Order of two Bloch levels at X in an orthorhombic lattice with space group Pmna

A particle in the infinite continuum has H = −∇² + V, with

V = −C₁ − 0.8 C₂ + 0.5 C₃ + 1.5 C₄
C₁ = cos y
C₂ = sin y sin z
C₃ = cos 2x
C₄ = cos x cos y cos z

The coordinates are the phases bᵢ·r of the cell's reciprocal basis, so ∇² = ∂x² + 1.5∂y² + 2∂z², with energies in units of ħ²b₁²/2m. Reciprocal vectors G = (h, j, l) have integer entries, and |G|² = h² + 1.5j² + 2l².

At Bloch vector k = (1/2, 0, 0), sector A is odd under (x, y, z) → (−x + π, −y, z + π) and (−x + π, y, −z + π). Sector B is even under (−x, −y, −z), and odd under (−x, y, z). Bound their lowest levels, E_A and E_B, and Δ = E_B − E_A.

Bounds are rounded outwards (lower ones down, upper ones up), and each term in a sum's upper bound is rounded up. Percentages and bounds on Δ come from the printed numbers.

Term by term V ≥ −(1×1 + 0.8×1 + 0.5×1 + 1.5×1) = −3.8, and subdividing the cell proves V ≥ v = −2.07.

Sector A has symmetrized waves of kinetic energy 0.25, 1.75, 2.25, …, of which eight are needed.

function | kinetic energy t | mean square
f₁ = cos(x/2) − sin(x/2) | 0.25 | 1
f₂ = cos(x/2) cos y − sin(x/2) cos y | 1.75 | 1/2
f₃ = cos(3x/2) + sin(3x/2) | 2.25 | 1
f₄ = cos(x/2) cos(y + z) + sin(x/2) cos(y − z) | 3.75 | 1/2
f₅ = sin(x/2) cos(y + z) + cos(x/2) cos(y − z) | 3.75 | 1/2
f₆ = cos(3x/2) cos(y + z) − sin(3x/2) cos(y − z) | 5.75 | 1/2
f₇ = sin(3x/2) cos(y + z) − cos(3x/2) cos(y − z) | 5.75 | 1/2
f₈ = cos(5x/2) − sin(5x/2) | 6.25 | 1

C₁f₁ = f₂
C₂f₁ = −(1/2) f₄ + (1/2) f₅
C₃f₁ = (1/2) f₃ + (1/2) f₈
C₄f₁ = (1/4) f₄ + (1/4) f₅ + (1/4) f₆ − (1/4) f₇
Vf₁ = −f₂ + 0.25 f₃ + 0.775 f₄ − 0.025 f₅ + 0.375 f₆ − 0.375 f₇ + 0.25 f₈

So f₁ has energy θ = 0.25, and squared couplings (after normalization) w₂ = 1²/2 = 0.5, w₃ = 0.25² = 0.0625, w₄ = 0.775²/2 = 0.3003125, w₅ = 0.025²/2 = 0.0003125, w₆ = 0.375²/2 = 0.0703125, w₇ = 0.375²/2 = 0.0703125 and w₈ = 0.25² = 0.0625. W = V − v is nonnegative with mean 2.07 in f₁, so Cauchy–Schwarz gives W ≥ |Wf₁⟩⟨Wf₁|/⟨f₁, Wf₁⟩ (Aronszajn). This rank-one term lifts the lowest level of −∇² + v from −1.82 to at least E, for any E between that and the next level, −0.32, at which Σ w/(t + v − E) ≤ 2.07²/(E + 1.82) − 2.07. At E = −0.68 the left side is 0.5/0.36 + 0.0625/0.86 + 0.300625/2.36 + 0.140625/4.36 + 0.0625/4.86 ≤ 1.389 + 0.073 + 0.128 + 0.033 + 0.013 = 1.636 and the right is at least 1.688, so E_A ≥ −0.68. V averages 0 in f₂, so f₁ + u f₂ has energy (0.25 − u + 0.875 u²)/(1 + 0.5 u²), and u = 0.56 gives E_A ≤ −0.03.

Sector B starts at t = 1.75, 2.25, 3.75, …, of which nine are needed.

function | t | mean square
g₁ = sin(x/2) sin y | 1.75 | 1/4
g₂ = sin(x/2) sin z | 2.25 | 1/4
g₃ = sin(3x/2) sin y | 3.75 | 1/4
g₄ = sin(x/2) sin 2y | 6.25 | 1/4
g₅ = sin(5x/2) sin y | 7.75 | 1/4
g₆ = sin(x/2) sin(2y + z) | 8.25 | 1/4
g₇ = sin(x/2) sin(2y − z) | 8.25 | 1/4
g₈ = sin(3x/2) sin(2y + z) | 10.25 | 1/4
g₉ = sin(3x/2) sin(2y − z) | 10.25 | 1/4

C₁g₁ = (1/2) g₄
C₂g₁ = (1/2) g₂ − (1/4) g₆ + (1/4) g₇
C₃g₁ = −(1/2) g₃ + (1/2) g₅
C₄g₁ = −(1/8) g₆ − (1/8) g₇ + (1/8) g₈ + (1/8) g₉
Vg₁ = −0.4 g₂ − 0.25 g₃ − 0.5 g₄ + 0.25 g₅ + 0.0125 g₆ − 0.3875 g₇ + 0.1875 g₈ + 0.1875 g₉

Here θ = 1.75, and w₂ = 0.4² = 0.16, w₃ = 0.25² = 0.0625, w₄ = 0.5² = 0.25, w₅ = 0.25² = 0.0625, w₆ = 0.0125² = 1/6400, w₇ = 0.3875² = 961/6400, w₈ = 0.1875² = 9/256 and w₉ = 0.1875² = 9/256. Now W has mean 2.07, and E = 0.15 lies between −0.32 and 0.18. The sum is 0.16/0.03 + 0.0625/1.53 + 0.25/4.03 + 0.0625/5.53 + 0.1503125/6.03 + 0.0703125/8.03 ≤ 5.334 + 0.041 + 0.063 + 0.012 + 0.025 + 0.009 = 5.484, against 2.07²/0.47 − 2.07 ≥ 7.046, so E_B ≥ 0.15. V averages 0 in g₂, so g₁ + u g₂ has energy (1.75 − 0.8 u + 2.25 u²)/(1 + u²), and u = 0.55 gives E_B ≤ 1.53.

So far 0.18 ≤ Δ ≤ 2.21, which already puts A lower. Now let P project on a sector's n functions of least kinetic energy, listed above or not. Ritz's upper bound ignores the rest. Schur's lower bound keeps the couplings to them, but lowers V to −2.07 among them. Aronszajn's lowers W = V + 2.07 ≥ 0 to WP(PWP)⁻¹PW, and also bounds the second level, which Temple's inequality needs.

sector | n | Ritz (upper) | Schur | Aronszajn | Temple | (upper − best lower)/splitting | time
A | 1 | 0.25 | −0.88 | −0.68 | no bound | 60% | 5 ms
A | 4 | −0.06 | −0.28 | −0.25 | −0.51 | 12% | 5 ms
A | 10 | −0.158 | −0.189 | −0.187 | −0.252 | 1.9% | 6 ms
A | 22 | −0.1783 | −0.1810 | −0.1809 | −0.1924 | 0.17% | 7 ms
A | 50 | −0.180471 | −0.180498 | −0.180497 | −0.180763 | 0.0017% | 11 ms
B | 1 | 1.75 | 0.07 | 0.15 | no bound | 104% | 4 ms
B | 5 | 1.45 | 1.29 | 1.31 | 0.61 | 9.1% | 4 ms
B | 15 | 1.375 | 1.357 | 1.358 | 1.222 | 1.1% | 5 ms
B | 33 | 1.36153 | 1.36100 | 1.36101 | 1.35263 | 0.034% | 8 ms
B | 73 | 1.3610796 | 1.3610750 | 1.3610751 | 1.3609439 | 0.00029% | 17 ms

Hence 1.5415461 ≤ Δ ≤ 1.5415766, and A is lower. Among all the levels at this k (uncertified), E_A is shared by bands 1 and 2 and E_B is shared by bands 3 and 4.

First-order perturbation theory gives Δ = 1.5. Second order gives 0.25 − 0.5/1.5 − 0.0625/2 − 0.300625/3.5 − 0.140625/5.5 − 0.0625/6 ≈ −0.236 for A, which is provably too low, by about 3.6% of |Δ|. For B it gives 1.75 − 0.16/0.5 − 0.0625/2 − 0.25/4.5 − 0.0625/6 − 0.1503125/6.5 − 0.0703125/8.5 ≈ 1.301, which is provably too low, by about 3.9% of |Δ|.

Against E_A ≈ −0.18049 (from a more precise calculation), at n = 10 the Ritz value, −0.15883, is 0.02166 too high and the Schur bound, −0.18857, is 0.00808 too low. The omitted part of the state has mean kinetic energy 7.1 and mean potential −0.3 (uncertified), where the bound assumes −2.07. Giving every omitted function the least of their kinetic energies, 6.25, makes the Schur bound −0.19567, which multiplies its error by 1.9. Using the floor −3.8 instead makes the Schur bound −0.20494, which multiplies its error by 3.0.